Two-sided bounds on the ionization energies of HOAu

HOAu lies in the yz plane, with z pointing from O to Au and H on the +y side. It has O–H = 0.97 Å, O–Au = 1.97 Å and ∠HOAu = 104°. Ĥ is the Coulomb Hamiltonian of 6 electrons (22 more are frozen) in 9 orbitals: 9a′² 4a″² 10a′² of Hartree–Fock (RHF) in def2-TZVP (whose core potential replaces a further 60 electrons, not counted in the labels), and the span of their 6 most occupied MP2 natural virtuals. Its rounded integrals define a finite-basis problem, not the continuum one. Energies are in eV, with totals counted from E(RHF) = −210.222 Eh. The Fock levels are 9a′ −12.65, 4a″ −11.12, 10a′ −10.29, 11a′ 8.37, 12a′ 17.43, 5a″ 18.72, 13a′ 33.48, 6a″ 35.29 and 14a′ 35.47. Percentages are uncertified weights of vectors in excitations i → a of the RHF determinant (only the largest are listed).

ψ is the lowest of 1292 ¹A′ states (in Cs). Bound the vertical ionization energies I₁ ≤ I₂ ≤ …, counted within each symmetry, to ²A′ and ²A″ states of HOAu⁺ in the same orbitals, with trial spaces of up to n + 1 holes and n particles (1h, 2h1p, …) and sharp floors under higher levels. Bounds are rounded outwards. Widths are taken from the printed bounds; other table entries, intermediate steps and diagnostics use unrounded values.

As exceptions, the intervals for I + ε and comparisons between bounds come from the printed numbers. In the tables, the Ritz value θ₁ is an upper bound, and so is rounded up.

A converged Temple bound fixes ψ's energy at −1.1348. Counted from there, Ritz values θ_j are upper bounds on I_j. Let W be the Gram matrix of their residuals, with W₁₁ = σ₁². Let β_m be level m + 1, rounded down after an untimed diagonalization and proved by a Cholesky factorization, so that I_(m+1) ≥ β_m. If θ_m < β_m, the eigenvalues of the m×m matrix θ_j δ_jk − W_jk/√((β_m − θ_j)(β_m − θ_k)) are lower bounds on I₁ to I_m (Lehmann; Temple for m = 1).

²A′ has 954 states, beginning with 96% 10a′ hole, 95% 9a′ hole, 84% 10a′² → 11a′ and 75% 4a″² → 11a′, and β₁ = 12.41, β₂ = 20.53 and β₃ = 21.69. The bare 10a′ hole has θ = 10.289 + 1.135, and 30% of its variance is from 2h1p terms; its largest part is 7.2% 4a″ 10a′ → 6a″. At 3h2p, θ₁ = 10.225, θ₂ = 12.438, W₁₁ = 2.203, W₂₂ = 2.391 and |W₁₂| = 0.4933. Temple gives I₁ ≥ 10.225 − 2.203/(12.41 − 10.225) ≈ 9.21. For m = 2 the diagonal is 10.225 − 2.203/10.305 = 10.01 and 12.438 − 2.391/8.092 = 12.14, and the coupling 0.4933/√(10.305×8.092) = 0.0540, so I₁ ≥ 10.00 and I₂ ≥ 12.14.
space | size | ms | θ₁ | σ₁ | I₁ ≥ (m = 1) | I₁ ≥ (m = 2) | I₁ ≥ (m = 3) | I₂ without β₁
1h | 2 | 3 | 11.43 | 7.48 | −45.31 | 4.38 | – | [5.54, 13.79]
2h1p | 30 | 5 | 10.78 | 5.89 | −10.51 | 6.87 | −57.50 | [7.59, 13.22]
3h2p | 182 | 9 | 10.23 | 1.48 | 9.21 | 10.00 | 1.14 | [12.14, 12.44]
4h3p | 530 | 47 | 10.202 | 0.606 | 10.035 | 10.166 | 10.169 | [12.339, 12.418]
5h4p | 846 | 110 | 10.1984 | 0.0872 | 10.1949 | 10.1976 | 10.1977 | [12.4091, 12.4102]
At 1h, m = 2 is 8.0 times as tight as Temple. At 3h2p, m = 3 is 8.9 times looser than Temple.

²A″ has 936 states, beginning with 91% 4a″ hole, 95% 4a″ 10a′ → 11a′, 57% 9a′ 4a″ → 11a′ and 94% 9a′ 4a″ → 11a′, and β₁ = 19.66, β₂ = 21.63 and β₃ = 21.76. The bare 4a″ hole has θ = 11.121 + 1.135, and 50% of its variance is from 2h1p terms; its largest part is 20% 4a″ 10a′ → 11a′. At 2h1p, Temple gives I₁ ≥ 10.503 − 5.299²/(19.66 − 10.503) ≈ 7.43.
space | size | ms | θ₁ | σ₁ | I₁ ≥ (m = 1) | I₁ ≥ (m = 2) | I₁ ≥ (m = 3)
1h | 1 | 1 | 12.26 | 8.96 | 1.41 | – | –
2h1p | 27 | 2 | 10.51 | 5.30 | 7.43 | −4.51 | –
3h2p | 178 | 5 | 10.09 | 2.12 | 9.60 | 9.68 | –
4h3p | 520 | 26 | 10.020 | 0.494 | 9.994 | 9.999 | 9.991
5h4p | 834 | 100 | 10.0178 | 0.131 | 10.0159 | 10.0162 | 10.0162
At 2h1p, m = 2 is 4.9 times looser than Temple.

The best bounds, including those from β, compare with Koopmans' theorem (ε is the Fock level, as rounded) as follows, for the distinct tabulated levels enclosed to within 2 eV:
state | largest part | I | width/I | Koopmans' −ε | I + ε
1 ²A″ | 91% 4a″ hole | [10.0162, 10.0178] | 0.016% | 11.12 | [−1.1038, −1.1022]
1 ²A′ | 96% 10a′ hole | [10.1977, 10.1984] | 0.0069% | 10.29 | [−0.0923, −0.0916]
2 ²A′ | 95% 9a′ hole | [12.41, 12.4102] | 0.0016% | 12.65 | [−0.2400, −0.2398]

So 1 ²A″ lies at least 0.1799 eV below 1 ²A′, against Koopmans' order.